A moment hierarchy for spins 1 on a 14-site fragment of the body-centred cubic lattice

All 14 sites have spin s = 1. H = Σ J Sᵢ·Sⱼ over 28 bonds:
J = 1 on 1–2, 1–3, 1–4, 1–5, 2–6, 2–7, 2–8, 3–6, 3–8, 3–9, 4–7, 4–8, 4–10, 5–8, 5–9, 5–10, 6–11, 6–12, 7–11, 7–13, 8–11, 8–12, 8–13, 9–12, 10–13, 11–14, 12–14, 13–14
It has 4,782,969 states and 6 site symmetries. Enclose its ground-state energy E₀.

Bounds are rounded outwards (lower ones down, upper ones up). Gaps and percentages come from the printed bounds.

Luttinger–Tisza. As a matrix, J + diag(μ) ⪰ 0 for μ = 4 on {1…7,11,12,13}, 7 on {8} and 3 on {9,10,14}. Then H + ½Σ μSᵢ² is a sum of squares, and E₀ ≥ −½Σ μ s(s+1) = −½(10×4×2 + 7×2 + 3×3×2) ≥ −56.000. With s² instead, unentangled states have ⟨H⟩ ≥ −28.000.

Or split H into solvable pieces and their symmetry images, and add up the minima. S(A) sums the spins on the sites A:
  S₈·S(2,3,4,5,11,12,13) ≥ −1×(7 + 1) = −8
  S₁·S(2,3,4,5) ≥ −1×(4 + 1) = −5; likewise S₆·S(2,3,11,12) and S₇·S(2,4,11,13)
  S₉·S(3,5,12) ≥ −1×(3 + 1) = −4; likewise S₁₀·S(4,5,13) and S₁₄·S(11,12,13)
So E₀ ≥ −8 − 3×5 − 3×4 = −35. Luttinger–Tisza's optimum would make S₈·S(2,3,4,5,11,12,13) ≈ −14.0, below its minimum.

From above, couple spins of sizes a and b to c (a ⊗ b → c), step by step. In a coupled state Sᵢ acts as gᵢS(A) (projection theorem), with g = 1 at first. Joining A to B adds the energy K times the product S(A)·S(B), where K = Σ J gᵢgⱼ over the bonds between them:
  Align S(1,8,9,10,14) to 5: g = 1/5.
  Align S(2,3,11,12) to 4: g = 1/4.
  Align S(4,13) to 2: g = 1/2.
  S(2,3,11,12) with S₆, 4 ⊗ 1 → 3: product (12 − 20 − 2)/2 = −5, K = 4×1×(1/4) = 1, energy −5; g scales by (20 − 5)/12 = 5/4 and −1/4.
  S(1,8,9,10,14) with S₅, 5 ⊗ 1 → 4: product (20 − 30 − 2)/2 = −6, K = 4×1×(1/5) = 0.8, energy −4.8; g scales by (30 − 6)/20 = 6/5 and −1/5.
  S(2,3,6,11,12) with S(4,13), 3 ⊗ 2 → 5: product (30 − 12 − 6)/2 = 6, K = 0, energy 0; g scales by (12 + 6)/30 = 3/5 and 2/5.
  S(1,5,8,9,10,14) with S(2,3,4,6,11,12,13), 4 ⊗ 5 → 1: product (2 − 20 − 30)/2 = −24, K = 10×1×(3/16)×(6/25) + 6×1×(1/5)×(6/25) = 0.738, energy −17.712; g scales by (20 − 24)/2 = −2 and 3.
  S(1…6,8…14) with S₇, 1 ⊗ 1 → 0: product (0 − 2 − 2)/2 = −2, K = 2×1×(9/16) + 2×1×(3/5) = 2.325, energy −4.65.
So E₀ ≤ −5 − 4.8 − 17.712 − 4.65 = −32.162, with S = 0.

Matrix-product states of spin 0 keeping 10, 30, 100 and 300 multiplets (2 s) certify E₀ ≤ −33.407, −33.618, −33.628 and −33.628. From below, minimize ⟨H⟩ over moments that obey ⟨O†O⟩ ≥ 0 for O in a growing span of operators, and two commutator conditions that any ground state meets. Quadratics are Sᵢ·Sⱼ, Sᵢ×Sⱼ and the symmetric traceless tensors SᵢᵃSⱼᵇ (also with i = j). Gaps are relative to the best trial energy, −33.628:
  the identity and the 14 spins, which is Luttinger–Tisza with the best μ (25 moments, <0.1 s): E₀ ≥ −56.000, gap 67%
  + quadratics on the 28 bonds (284 moments, <0.1 s): E₀ ≥ −34.276, gap 1.9%
  + quadratics on 67 pairs within distance 2 (779 moments, 0.4 s): E₀ ≥ −33.760, gap 0.39%
  + quadratics on all 91 pairs (836 moments, 0.9 s): E₀ ≥ −33.753, gap 0.37%
  + ⟨[H, Sᵢ·Sⱼ×Sₖ]⟩ = 0 (836 moments, 0.8 s): E₀ ≥ −33.743, gap 0.34%
  + ⟨[O†, [H, O]]⟩ ≥ 0 (836 moments, 4 s): E₀ ≥ −33.711, gap 0.25%
So −2.4080 ≤ E₀/14 ≤ −2.4020. Entanglement gains at least −28 + 33.628 = 5.628, and the enclosure's width, 0.083, is 1.5% of that.

The quadratics gain 22.247 in reaching −33.753. That bound falls to −35.164 (6% of the gain lost) without Sᵢ·Sⱼ, falls to −41.262 (34% of the gain lost) without Sᵢ×Sⱼ and barely changes without the tensors.

Uncertified mean ⟨Sᵢ·Sⱼ⟩ in the last relaxation (trial state in brackets), for 31 of the 91 pairs:
  distance 1: −1.222 (−1.218) on 3 pairs like 1–2, −1.208 (−1.205) on 6 pairs like 1–3, −1.203 (−1.201) on 3 pairs like 1–5, −1.130 (−1.129) on 2–8, −1.111 (−1.111) on 3 pairs like 3–8, −1.291 (−1.285) on 3 pairs like 3–9, −1.100 (−1.101) on 3 pairs like 5–8
  distance 2: 0.921 (0.924) on 3 pairs like 1–6
  distance 3: −0.894 (−0.905) on 3 pairs like 1–11
  distance 4: 0.838 (0.850) on 3 pairs like 1–14
The pieces' gap of 4.1% arises as the trial state's unrounded correlations give S₈·S(2,3,4,5,11,12,13) ≈ −7.77 against −8, S₁·S(2,3,4,5) ≈ −4.83 against −5 and S₉·S(3,5,12) ≈ −3.79 against −4.

With ⟨H⟩ at most the trial energy, quadratics and commutators certify that in any ground state ⟨Sᵢ·Sⱼ⟩, averaged over the 3 pairs like 5–8, is in [−1.13, −1.058], below the unentangled limit −1. Likewise S(S+1) ≤ 0.4, so the total spin is 0. As no loop is frustrated, Lieb–Mattis agrees.